Sum-rule bounds on the π polarizability of 1,4-dihydropyrazine

1,4-Dihydropyrazine, C₄H₆N₂, is the planar ring NH–CH–CH–NH–CH–CH, numbered 1 to 6 in that order. The ring atoms lie on a circle in the yz plane, with z pointing from its centre to N1 and numbers increasing from +z towards +y, and outside bonds are radial. Its bonds, and their symmetric copies, are N1–C2 = 1.41, C2–C3 = 1.35, N–H = 1.01 and C–H = 1.09 Å. Ĥ is the Coulomb Hamiltonian of 8 π electrons (36 more are frozen) in 6 orbitals: π₁² π₂² π₃² π₄² of Hartree–Fock (RHF) in cc-pVDZ, and the 2 virtual π combinations closest to the STO-3G space. Its rounded integrals define a finite-basis problem, not the continuum one. Energies are in Eh, with totals counted from E(RHF) = −263.808 Eh. The Fock levels are π₁ −0.551 (25% each on N1 and N4), π₂ −0.456 (42% each on N1 and N4), π₃ −0.362, π₄ −0.208 (25% each on N1 and N4), π₅ 0.277 and π₆ 0.390. Percentages are uncertified weights of orbitals on atoms and, below, of vectors in excitations i → a of the RHF determinant (only the largest are listed).

ψ is the lowest of 33 ¹Ag states (in D₂h). An excited state n, at ω above it, has strength s = |⟨n|Z|ψ⟩|², where Z sums the electrons' coordinates. Bound α_zz = 2Σs/ω, and likewise α_yy, in atomic units, from the sums m_k = Σsωᵏ, which are expectation values in ψ, and a sharp floor under ω. Bounds are rounded outwards. Widths are taken from the printed bounds; other table entries, intermediate steps and diagnostics use unrounded values.

Z takes ψ into 24 excited ¹B₁u states, as 56% π₄ → π₆ and 38% π₃ → π₅. The lowest (75% π₄ → π₆) has ω ≥ Δ = 0.413. Both ψ and Δ come from an untimed diagonalization, and are then verified. The sums are m₀ = 4.57486, m₁ = 2.16123, m₂ = 1.02688 and m₃ = 0.491540. Putting every ω at Δ gives Unsöld's α_zz ≤ 2m₀/Δ = 9.1497/0.413 ≈ 22.2. The mean is a₁ = m₁/m₀ = 0.47241, so by convexity α_zz ≥ 9.1497/0.47241 ≈ 19.36. With the variance b₁² = m₂/m₀ − a₁² ≈ 0.00129, the worst case is a 2×2 matrix with elements a₁, b₁ and a* that has one level at Δ. That needs a* = 0.413 + 0.00129/(0.47241 − 0.413) ≈ 0.4347, so α_zz ≤ 9.1497/(0.47241 − 0.00129/0.4347) ≈ 19.50. From m₃ the true element is a₂ ≈ 0.6188, and 9.1497/(0.47241 − 0.00129/0.6188) ≈ 19.453 is a lower bound again. In general the sums through m_2k fix k Lanczos steps, and α_zz = 2m₀/(a₁ − b₁²/(a₂ − b₂²/…)). As the derivatives of 1/ω alternate in sign, this is too low when cut off after a_k (Gauss), and too high when closed by the a* that puts a pole at Δ (Radau):
k | a_k | b_k | a* | α_zz ≥ | ≤ | width/middle
1 | 0.4724 | 0.03587 | 0.4347 | 19.36 | 19.50 | 0.72%
2 | 0.6188 | 0.2676 | 0.8020 | 19.453 | 19.469 | 0.082%
3 | 1.022 | 0.3746 | 1.051 | 19.4646 | 19.4666 | 0.010%

The 3 steps take 0.3 ms. At k = 2, Gauss puts the rounded strengths 4.341 at 0.464 and 0.233 at 0.627, and Radau 0.908 at 0.413, 3.660 at 0.486 and 0.007 at 0.994. The uncertified spectrum's main lines are 0.805 at 0.413 (75% π₄ → π₆), 3.73 at 0.483 (74% π₃ → π₅) and 0.0270 at 0.654 (67% π₁ → π₆). Radau's pole at Δ gives 23% of its bound, and the real level 20% of α_zz. The upper side has 13% of the unrounded slack. The oscillator strengths sum to 2m₁ = 4.32, against 8 active electrons.

Y takes ψ into 24 excited ¹B₂u states, as 92% π₂ → π₅. The lowest (89% π₂ → π₅) has ω ≥ Δ = 0.476. Here m₀ = 1.504, so α_yy ≤ 3.008/0.476 ≈ 6.32, and then:
k | a_k | b_k | a* | α_yy ≥ | ≤ | width/middle
1 | 0.4811 | 0.04881 | 0.9388 | 6.252 | 6.286 | 0.54%
2 | 1.293 | 0.3392 | 0.8009 | 6.2762 | 6.2793 | 0.049%
3 | 1.178 | 0.3630 | 0.8252 | 6.27821 | 6.27856 | 0.0056%

By each table's last row, the difference α_zz − α_yy lies in [13.18604, 13.18839], and its sign is settled at k = 1. At a frequency ν < 0.413, 2/ω becomes 1/(ω − ν) + 1/(ω + ν). At k = 3, the ν² coefficient of α_zz lies in [89.27, 89.43], and α_zz(ν) in:
ν | k = 1 | k = 2 | k = 3
0.12 | [20.70, 20.89] | [20.822, 20.851] | [20.8428, 20.8477]
0.25 | [26.90, 27.59] | [27.24, 27.43] | [27.356, 27.406]
0.37 | [50.1, 60.9] | [52.4, 58.1] | [54.5, 57.6]